The anatomy of a DQG certificate for H₃GeNH₂, (8e, 8o)

The model geometry is Cs, with these bond lengths in Å: Ge–N 1.83; N–H1, N–H2 1.01; Ge–H3 1.55; Ge–H4, Ge–H5 1.54. Angles: H3–Ge–N 115°, H4–Ge–N 107°, H1–N–Ge 116°. Dihedrals: H3–Ge–N–H1 66°, H4–Ge–N–H1 −55°, H5–Ge–N–H1 −173°. H is the Coulomb Hamiltonian of 8 electrons in the 8 natural orbitals of a ¹A′ CASSCF/cc-pVDZ solution, with 18 inner orbitals (14 a′, 4 a″) kept full. This finite model is defined by its integrals in double precision, and its lower bounds say nothing about the continuum.

Orbitals (Cs labels; main atomic weights):
1 (a′): σ(N–H, Ge–H); H4/H5 1s 21%, N 2p 21%, H1/H2 1s 18%
2 (a″): σ(N–H); N 2p 53%, H1/H2 1s 32%
3 (a′): σ(N–H, Ge–H); H4/H5 1s 31%, N 2p 26%, H1/H2 1s 18%
4 (a″): σ(Ge–H4, Ge–H5); H4/H5 1s 52%, Ge 4p 33%
5 (a′): σ*(Ge–H4, Ge–H5); H4/H5 1s 44%, Ge 4s 32%
6 (a′): σ*(N–H); H1/H2 1s 54%, N 2s 19%
7 (a″): σ*(N–H); H1/H2 1s 58%, N 2p 35%
8 (a″): σ*(Ge–H4, Ge–H5); Ge 4p 53%, H4/H5 1s 39%

The determinant Φ with occupations |22220000⟩ lies at −2132.6913 hartree. E is H's lowest singlet eigenvalue, in millihartree (mEh) from there, and −E will be called the correlation energy. Which spin and symmetry blocks of the D, Q and G conditions carry the lower bound, and which squares hold its slack?

Energy bounds are rounded outwards (lower ones down, upper ones up). The gaps and percentages that follow come from the printed numbers, except the channels' shares in Φ and Ψ, which are rounded to add up to 100%.

⟨H⟩ is linear in the one- and two-electron density matrices (the moments), so its minimum under conditions that every state obeys is a lower bound, here certified in interval arithmetic. The minimizing moments are called the optimum. With annihilators a, occupations n = a†a and their total N, ⟨B†B⟩ ≥ 0 for any linear combination B of monomials aa (D), a†a† (Q) or a†a (G). For aaa (T1) or a†aa (T2), the three-electron terms cancel in ⟨B†B + BB†⟩ ≥ 0. T2′ is ⟨B†B + CC†⟩ ≥ 0, where C is of type a†aa and B adds single annihilators to it. The moments are spin-invariant, and obey the sum rules ⟨X(N − 8)⟩ = ⟨XS_z⟩ = 0 for X = 1 or a†a. So the 8 electrons form 10 singlet and 18 triplet pairs, as do the 8 holes. The singlet operators are P(p,q) = (a_p↑a_q↓ + a_q↑a_p↓)/√2, P(p,p) = a_p↑a_p↓ and C(p,q) = (a†_p↑a_q↑ + a†_p↓a_q↓)/√2, and the triplets are represented by R(p,q) = a_p↑a_q↑ and M(p,q) = a†_p↑a_q↓. Each condition thus splits into a singlet and a triplet channel, which are matrices with a row for each operator.

Full CI (900 ¹A′ functions) gives a state Ψ with the leading weights |22220000⟩ 0.961, |22111001⟩ 0.0049, |22202000⟩ 0.0034, |11220110⟩ 0.0033, |20220020⟩ 0.0032, |21120110⟩ 0.0031 and occupations 1.983, 1.981, 1.980, 1.976, 0.025, 0.019, 0.018, 0.018. Ψ proves E ≤ −69.1069 and is numerically exact, so a lower bound's gap to that is its own slack. DQG gives E ≥ −71.75 in 0.2 s, a gap of 2.6431 mEh, or 3.8% of the correlation energy.

The multipliers found write H − L = Σ w B†B, with L the bound and w ≥ 0 in mEh, up to the sum rules and the spin average. So in Φ the squares add up to −L = 71.75 mEh. These are the largest, with the leading terms of each normalized B (all such details are uncertified).
block | terms of B that annihilate Φ | its other terms | w | ⟨B†B⟩ in Φ | product
G singlet A′ | 0.54 C(2,7) − 0.43 C(1,6) + 0.40 C(3,6) + … | 0.15 C(4,4) − 0.14 C(2,2) + 0.08 C(7,2) − 0.06 C(6,1) + 0.06 C(6,3) + … | 1046 | 0.014 | 14.6
G singlet A′ | 0.33 C(6,6) − 0.32 C(1,6) + 0.32 C(2,7) + … | −0.23 C(4,4) + 0.20 C(2,2) + 0.05 C(7,2) + 0.05 C(1,1) − 0.04 C(6,1) + … | 1790 | 0.0060 | 10.7
G triplet A′ | 0.44 M(2,7) − 0.42 M(1,6) + 0.36 M(3,6) + … | −0.05 M(7,2) + 0.04 M(6,1) − 0.04 M(6,3) + 0.03 M(8,4) + 0.03 M(5,3) + … | 748 | 0.0090 | 6.73
G triplet A′ | 0.42 M(2,7) + 0.41 M(4,8) − 0.35 M(1,6) + … | −0.05 M(7,2) − 0.04 M(8,4) − 0.04 M(6,3) − 0.04 M(5,3) − 0.03 M(5,1) + … | 696 | 0.0092 | 6.40
That is 54% of the sum.

In Ψ they add up to the gap, and the bound would be exact if every B annihilated Ψ. These are the largest there.
block | terms of B that annihilate Φ | its other terms | w | ⟨B†B⟩ in Ψ | product
G singlet A″ | 0.63 C(7,6) + 0.49 C(2,3) − 0.40 C(2,1) + … | none above 0.01 | 136 | 0.0021 | 0.286
G singlet A″ | 0.48 C(2,6) + 0.45 C(6,7) − 0.36 C(1,2) + … | 0.02 C(6,2) − 0.01 C(7,1) + 0.01 C(7,3) − 0.01 C(5,2) + 0.01 C(6,4) + … | 790 | 0.00028 | 0.221
G singlet A′ | 0.33 C(6,6) − 0.32 C(1,6) + 0.32 C(2,7) + … | −0.23 C(4,4) + 0.20 C(2,2) + 0.05 C(7,2) + 0.05 C(1,1) − 0.04 C(6,1) + … | 1790 | 0.000092 | 0.165
G singlet A″ | 0.49 C(2,6) − 0.43 C(6,7) − 0.32 C(1,7) + … | 0.02 C(6,2) + 0.01 C(7,3) − 0.01 C(7,1) + 0.01 C(6,4) + … | 969 | 0.00016 | 0.155
That is 31% of the sum.

Each channel's share of those two sums, over all its squares before rounding, and the bound without it:
channel | rows | in Φ | in Ψ | E ≥ without it | factor on the gap
D singlet | 36 | 12% | 7% | −72.92 | ×1.44
D triplet | 28 | < 1% | 5% | −71.81 | ×1.02
Q singlet | 36 | 6% | 6% | −72.88 | ×1.43
Q triplet | 28 | < 1% | 1% | −71.77 | ×1.01
G singlet | 64 | 51% | 56% | −171.5 | ×38.7
G triplet | 64 | 31% | 25% | −79.41 | ×3.90

Without the G singlet, the optimum violates G, for example on orbitals 1, 3 [σ(N–H, Ge–H)], 5 [σ*(Ge–H4, Ge–H5)] and 6 [σ*(N–H)]. Take B₁ = a†₁↑a₃↑ and B₂ = a†₆↓a₅↓.
rounded mean of | Ψ | optimum
B₁†B₁ = (1−n₁↑)n₃↑ = n₃↑ − n₁↑n₃↑ | 0.008 | 0.004
B₂†B₂ = n₅↓(1−n₆↓) = n₅↓ − n₅↓n₆↓ | 0.012 | −0.003
B₁†B₂ = a†₃↑a₁↑a†₆↓a₅↓ = a†₃↑a†₆↓a₅↓a₁↑ | 0.000 | −0.016
The last column's −0.003 for B₂ is already impossible, and the cross term makes it worse. For B = B₁ + B₂, ⟨B†B⟩ = 0.004 − 0.003 − 2×0.016 = −0.031, against 0.020 in Ψ.

Without the G triplet, the optimum violates G, for example on orbitals 6, 7 [σ*(N–H)]. Take B₁ = a†₇↑a₇↓ and B₂ = a†₆↑a₆↓.
rounded mean of | Ψ | optimum
B₁†B₁ = (1−n₇↑)n₇↓ = n₇↓ − n₇↑n₇↓ | 0.004 | −0.001
B₂†B₂ = (1−n₆↑)n₆↓ = n₆↓ − n₆↑n₆↓ | 0.004 | −0.002
B₁†B₂ = a†₇↓a₇↑a†₆↑a₆↓ = a†₆↑a†₇↓a₇↑a₆↓ | −0.003 | −0.004
The last column's −0.002 for B₂ is already impossible, and the cross term makes it worse. For B = B₁ + B₂, ⟨B†B⟩ = −0.001 − 0.002 − 2×0.004 = −0.011, against 0.002 in Ψ.

Without the D singlet, the optimum violates D, for example on orbitals 2 [σ(N–H)], 7 [σ*(N–H)] and 8 [σ*(Ge–H4, Ge–H5)]. Take B₁ = a₂↓a₂↑, B₂ = a₇↓a₇↑ and B₃ = a₈↓a₈↑.
rounded mean of | Ψ | optimum
B₁†B₁ = n₂↑n₂↓ | 0.9852 | 0.9873
B₂†B₂ = n₇↑n₇↓ | 0.0050 | 0.0042
B₃†B₃ = n₈↑n₈↓ | 0.0039 | 0.0035
B₁†B₂ = a†₂↑a†₂↓a₇↓a₇↑ | −0.0572 | −0.0641
B₁†B₃ = a†₂↑a†₂↓a₈↓a₈↑ | −0.0085 | −0.0329
B₂†B₃ = a†₇↑a†₇↓a₈↓a₈↑ | 0.0004 | −0.0022
For B = B₁ + 8B₂ + 6B₃, the last column gives ⟨B†B⟩ = 0.9873 + 64×0.0042 + 36×0.0035 − 16×0.0641 − 12×0.0329 − 96×0.0022 = −0.2495, against 0.4668 in Ψ.

Without the Q singlet, the optimum violates Q, for example on orbitals 2 [σ(N–H)], 3 [σ(N–H, Ge–H)] and 7 [σ*(N–H)]. Take B₁ = a†₇↑a†₇↓, B₂ = a†₂↑a†₂↓ and B₃ = a†₃↑a†₃↓.
rounded mean of | Ψ | optimum
B₁†B₁ = (1−n₇↑)(1−n₇↓) = 1 − n₇↑ − n₇↓ + n₇↑n₇↓ | 0.9865 | 0.9878
B₂†B₂ = (1−n₂↑)(1−n₂↓) = 1 − n₂↑ − n₂↓ + n₂↑n₂↓ | 0.0044 | 0.0058
B₃†B₃ = (1−n₃↑)(1−n₃↓) = 1 − n₃↑ − n₃↓ + n₃↑n₃↓ | 0.0028 | 0.0051
B₁†B₂ = a₇↓a₇↑a†₂↑a†₂↓ = a†₂↑a†₂↓a₇↓a₇↑ | −0.0572 | −0.0677
B₁†B₃ = a₇↓a₇↑a†₃↑a†₃↓ = a†₃↑a†₃↓a₇↓a₇↑ | −0.0108 | −0.0300
B₂†B₃ = a₂↓a₂↑a†₃↑a†₃↓ = a†₃↑a†₃↓a₂↓a₂↑ | 0.0018 | −0.0013
For B = B₁ + 9B₂ + 6B₃, the last column gives ⟨B†B⟩ = 0.9878 + 81×0.0058 + 36×0.0051 − 18×0.0677 − 12×0.0300 − 108×0.0013 = −0.0778, against 0.4789 in Ψ.

Dropping a single symmetry block of G gives these lower bounds, and factors on the gap.
symmetry | rows | singlet | triplet
A′ | 32 | −170.2 (×38.2) | −79.18 (×3.81)
A″ | 32 | −81.78 (×4.79) | −72.93 (×1.45)

Adding three-index channels to DQG, one at a time:
added | rows | E ≥ | gap closed | seconds
T1 doublet | 168 | −69.600 | 81% | 0.5
T1 quartet | 56 | −71.20 | 21% | 0.3
T2′ doublet | 520 | −69.1478 | 98% | 3.1
T2′ quartet | 224 | −69.671 | 79% | 0.6
all four | 968 | −69.1466 | 98% | 4.1